Stretching zero-point energy of difluoro(methoxy)methane

Consider the 8 bonds of difluoro(methoxy)methane (SMILES COC(F)F), with the dihedral H–C–O–C near 50°, leaving out all other motion: 1 is C–F (1.364 Å, a = 2.13 Å⁻¹); 2 is C–O (1.355 Å, a = 2.14 Å⁻¹); 3 is C–O (1.418 Å, a = 1.98 Å⁻¹); 4 is C–F (1.339 Å, a = 2.11 Å⁻¹); 5 is C–H (1.110 Å, a = 1.96 Å⁻¹); 6 is C–H (1.106 Å, a = 1.96 Å⁻¹); 7 is C–H (1.103 Å, a = 1.95 Å⁻¹); 8 is C–H (1.097 Å, a = 1.92 Å⁻¹). With Δrᵢ a bond's extension and aᵢ its Morse parameter, let xᵢ = aᵢΔrᵢ ∈ ℝ, pᵢ = −i∂/∂xᵢ and yᵢ = 1 − exp(−xᵢ). Wilson's kinetic matrix and B3LYP/def2-SVP force constants, rounded and without couplings under 0.4%, give symmetric matrices g and f. In cm⁻¹, H = p·gp + y·fy, with

p·gp = 10.4p₁² + 11.3p₂² + 9.64p₃² + 10.2p₄² + 69.7(p₅² + p₆²) + 68.9p₇² + 66.8p₈² − 4.6p₁p₂ − 3.9(p₁p₄ + p₄p₅) − 3.5(p₁p₅ + p₆p₇ + p₇p₈) − 3.8(p₂p₃ + p₂p₄) − 4.7p₂p₅ − 4(p₃p₆ + p₃p₇) − 3.1p₃p₈ − 3.4p₆p₈,
y·fy = 31000y₁² + 36500y₂² + 35300y₃² + 37200y₄² + 33100y₅² + 33400y₆² + 34700y₇² + 37300y₈² + 10000y₁y₂ − 1200y₁y₃ + 8900y₁y₄ + 2800y₁y₅ + 560y₁y₇ + 1800(y₂y₃ + y₃y₈) + 9200y₂y₄ + 2900y₂y₅ − 500y₂y₆ − 870y₂y₇ − 350y₂y₈ − 660y₃y₄ + 3200y₃y₆ + 2700(y₃y₇ + y₄y₅) + 460y₆y₇ + 360y₆y₈ + 380y₇y₈.

Bound its lowest eigenvalue E. All claims are about this model, not about experiment.

Bounds, including any figure marked "at least", are rounded outwards (lower ones down, upper ones up); within lower bounds, ε and d·η/2 are rounded up, and the bonds' energies down. The percentages below come from the printed numbers.

Uncoupled, each bond would be a Morse oscillator with energy √(gᵢᵢfᵢᵢ) − gᵢᵢ/4, in all 565.203 + 639.398 + 580.936 + 613.437 + 1501.479 + 1508.347 + 1529.006 + 1561.793 = 8499.599. Since |2gᵢⱼpᵢpⱼ| ≤ ε(gᵢᵢpᵢ² + gⱼⱼpⱼ²) for ε = |gᵢⱼ|/√(gᵢᵢgⱼⱼ), and likewise for f, paying for the cross terms leaves the shares (0.532, 0.343, 0.599, 0.559, 0.777, 0.871, 0.87, 0.887) of the gᵢᵢ and (0.647, 0.632, 0.834, 0.694, 0.875, 0.932, 0.926, 0.958) of the fᵢᵢ. So E ≥ 331.74 + 298.04 + 410.86 + 382.24 + 1238.86 + 1359.51 + 1372.85 + 1440.26 = 6834.36, and with one quantum in bond 2 the next level is at least 7424.64.

Completing a square with any vector field F(x) gives p·gp ≥ div F − F·g⁻¹F. Take F = N(y − η) for a matrix N with diagonal d, so that div F = Σdᵢ(1 − yᵢ), and put η = f⁻¹d/2. What remains is a quadratic form, and

E ≥ tr N − d·η/2 whenever f − Nᵀg⁻¹N ⪰ 0.

For N = diag(464.1, 463.7, 454.4, 506.7, 1424.7, 1464.2, 1481.7, 1516.5) that matrix has the pivots 7690, 14200, 11300, 8110, 1340, 2140, 1710, 4.25, and E ≥ 7776 − 65.78. The choice N = √(gf) makes the matrix vanish. Its trace is half the sum of the harmonic frequencies 1004.6, 1135.9, 1219.7, 1315.5, 3016.5, 3031.9, 3103.8, 3172.7, which before their rounding is at least 8500.26. It has d = (546.06, 618.82, 573.95, 598.10, 1516.20, 1524.46, 1545.00, 1577.67) and η = (0.00585, 0.00644, 0.00574, 0.00579, 0.0221, 0.0223, 0.0218, 0.0208), whose unrounded values give d·η/2 ≤ 74.05.

From above, take the product of exp(−bᵢ(1 − mᵢ)xᵢ + bᵢyᵢ), with b = (54.6, 56.83, 60.51, 60.39, 21.79, 21.89, 22.44, 23.63) and means ⟨y⟩ = m = (0.00614, 0.00669, 0.00587, 0.00597, 0.0221, 0.0223, 0.0218, 0.0208). Its energy is 4214.70 (kinetic) + 4215.04 (variances) + 74.39 (m·fm). Ritz's method multiplies it by polynomials in y. Each distance below is to the best opposite bound, 8426.21 or 8426.54, relative to the anharmonic correction 74.05.

method | bound | distance | time
N diagonal | ≥ 7710.22 | 967% | 50 ms
N on bonds that meet (34 entries) | ≥ 8388.7 | 51% | 40 ms
N full (64 entries) | ≥ 8426.21 | 0.45% | 40 ms
degree 0 (1 function) | ≤ 8504.2 | 105% | 50 ms
degree 2 (45 functions) | ≤ 8431.4 | 7.0% | 60 ms
degree 4 (495 functions) | ≤ 8426.84 | 0.85% | 90 ms
degree 6 (3003 functions) | ≤ 8426.54 | 0.45% | 200 ms

Temple's inequality cannot start, since 7424.64 is 1000 below the trial energy. So 8426.21 ≤ E ≤ 8426.54 for difluoro(methoxy)methane, and the uncoupled value is too high by at least 73.

Forcing some entries of N to zero, and maximizing its trace again, shows what the 5 kinds of pair with the largest |NᵢⱼNⱼᵢ| are worth; the loss is the fall in the lower bound. Couplings are relative to the geometric mean of the diagonal, and the correlation of the y's is the Ritz state's.

pairs | bonds | in g | in f | correlation | loss
(2,3) | C–O, C–O | −0.182 | 0.025 | −0.108 | 81
(1,2) | C–F, C–O | −0.212 | 0.149 | −0.176 | 52
(1,4) | C–F, C–F | −0.189 | 0.131 | −0.154 | 51
(2,4) | C–O, C–F | −0.177 | 0.125 | −0.144 | 46
(3,6) | C–O, C–H | −0.077 | 0.047 | −0.056 | 26

For other masses, recalculate the full N, and the Ritz value at degree 6 with b and m adapted to the new g. A deuteron on bond 5 makes g₅₅ = 37.6 and 8025.84 ≤ E ≤ 8026.19. A deuteron on bond 6 makes g₆₆ = 37.6 and 8027.30 ≤ E ≤ 8027.63. A deuteron on bond 7 makes g₇₇ = 37.12 and 8021.07 ≤ E ≤ 8021.41. A deuteron on bond 8 makes g₈₈ = 35.99 and 8012.80 ≤ E ≤ 8013.13. In this model deuterium therefore prefers bond 8 (C–H), by at least 7.9 cm⁻¹.

Gaps and ratios use the printed bounds unless stated. Intermediate decimals and uncertified values are each rounded from full precision. The final lower bound is that of the full N, kept to eight decimals.